An acceptor in a spherical valence band without spin–orbit coupling

The Luttinger parameters are γ₁ = 1 and γ₂ = γ₃ = 0.3. With spin-1 matrices J, in effective atomic units, H = 1.1p² − 0.9(p·J)² − 1/r. Enclose E, the second level with total angular momentum F = 3 and even parity, in the 3D continuum.

Bounds are rounded outwards (lower ones down, upper ones up), and each ε up to which W ≥ 0 is proved is rounded down. Gaps and percentages come from the printed numbers.

The bands' inverse masses are 0.4 and 2.2. The kinetic energy is ½p·Gp for a 9×9 matrix G, whose symmetric choice has eigenvalues −0.5 (×3), 1.3 (×5) and 4. The momenta commute, so 0.9iε_abc J_c can be added to G_ab for free, which makes them 0.4 (×8) and 5.8.

The kinetic energy is at least 0.2p², and the sector's second Coulomb level has n = 4, so E ≥ −1/(2·0.4·4²) ≥ −0.07813.

To prove E ≥ ε, show that H − ε has at most one negative eigenvalue. For a share t of the kinetic energy, write H − ε = [t(p² + λ²)/2 − 1/r] + W. The bracket is diagonal in the Sturmians, which are Coulomb functions with the common exponent λ and ⟨1/r⟩ = 1. Its entries are tλn − 1, with n = radial nodes + ℓ + 1, so only the first few are negative. W is a sum of squares ‖Xψ‖². Projecting each Xψ on a few Sturmians can only lower it, and leaves a finite matrix (Bazley–Fox).

Take t = 0.39, λ = 0.57 and ε = −0.06336, so that W = ½p·(G − 0.39)p + 0.0000045. Drop the last term, which is positive. Let c₁ to c₈ be ψ's coefficients on (nℓ) = 3d, 4d, 5d, 5g, 6d, 6g, 7d, 7g. The bracket is nonnegative on all others, and on these it gives
  −0.3331c₁² − 0.1108c₂² + 0.1115c₃² + 0.1115c₄² + 0.3338c₅² + 0.3338c₆² + 0.5561c₇² + 0.5561c₈².
Projected on n ≤ 6, the term in p·(G − t)p adds
  0.6626(c₁ + 0.3844c₂ − 0.06385c₃ + 1.463c₄ − 0.1251c₅ + 0.5552c₆ − 0.06256c₇ + 0.2170c₈)²
  + 0.7339(c₂ + 0.4016c₃ − 0.07630c₄ − 0.3255c₅ + 1.445c₆ − 0.1628c₇ + 0.5646c₈)²
  + 0.6693(c₃ − 0.1900c₄ + 0.004468c₅ − 0.001315c₆ − 0.4053c₇ + 1.406c₈)²
  + 0.03235(c₄ + 0.2453c₆ − 0.03025c₈)²
  + 0.007313(c₅ − 0.2943c₆ + (2/3)c₇ − 0.6903c₈)²
  + 0.02816(c₆ + (√22/11)c₈)²
  + 0.002850(c₇)²
  + 0.02258(c₈)².
The sum has the diagonal 0.330, 0.721, 0.902, 1.59, 0.429, 2.10, 0.694, 2.18. Eliminating c₈ down to c₁ gives the pivots 2.18, 0.596, 1.88, 0.355, 1.47, 0.301, 0.022, −0.275. With only one negative pivot, E ≥ −0.06336.

Now every square is projected on n ≤ N + 1. The upper bound is Rayleigh–Ritz's on n ≤ N, with its own λ, and both are checked in interval arithmetic.
N | functions | λ | t | lower | upper | gap/binding | seconds, given λ
4 | 2 | 0.55 | 0.398 | −0.0615 | −0.026 | 0.59 | 0.1
5 | 4 | 0.55 | 0.398 | −0.0611 | −0.031 | 0.50 | 0.2
7 | 8 | 0.55 | 0.395 | −0.05990 | −0.05912 | 0.013 | 0.1
9 | 12 | 0.55 | 0.395 | −0.059786 | −0.059688 | 0.0016 | 0.1
12 | 18 | 0.55 | 0.395 | −0.0597652 | −0.0597542 | 1.8e-4 | 0.1
16 | 26 | 0.8 | 0.18 | −0.05976177 | −0.05976096 | 1.4e-5 | 0.1
22 | 38 | 1 | 0.11 | −0.059761417 | −0.059761373 | 7.4e-7 | 0.2
The binding energy obeys 0.059761373 ≤ −E ≤ 0.059761417, and relative gaps use its lower end. The earlier lower bounds fall short of the best upper one by 31% (heaviest mass) and 6.0% (the worked projection).

At N = 16 and λ = 0.8, a small t leaves more Sturmians with tλn < 1, and a large t makes W ≥ 0 fail sooner:
t | 1/(tλ) | W ≥ 0 is proved up to ε = | lower
0.02 | 62.5 | −0.00640 | none found
0.04 | 31.3 | −0.01280 | none found
0.1 | 12.5 | −0.03200 | −0.05976202
0.18 | 6.94 | −0.05760 | −0.05976177
0.28 | 4.46 | −0.08960 | −0.0897

The best Ritz function's moments (uncertified) are ⟨1/r⟩ ≈ 0.120, ⟨r⟩ ≈ 11.0 and ⟨p²⟩ ≈ 0.287. The weights of ℓ = 2 and 4 are 0.71915 and 0.28085.

Other levels, bounded the same way:
sector | level | lower | upper | level − E ≥ | ≤
F = 1, even | 1 | −0.870888 | −0.870866 | −0.811127 | −0.811104
F = 2, odd | 1 | −0.217711 | −0.217709 | −0.157950 | −0.157947
F = 3, even | 1 | −0.100449 | −0.100446 | −0.040688 | −0.040684

Varying a factor on γ₂ and γ₃:
factor | binding at least | at most
0.3 | 0.032906 | 0.032908
0.6 | 0.039368 | 0.039371
0.9 | 0.052526 | 0.052527
1 | 0.059761 | 0.059762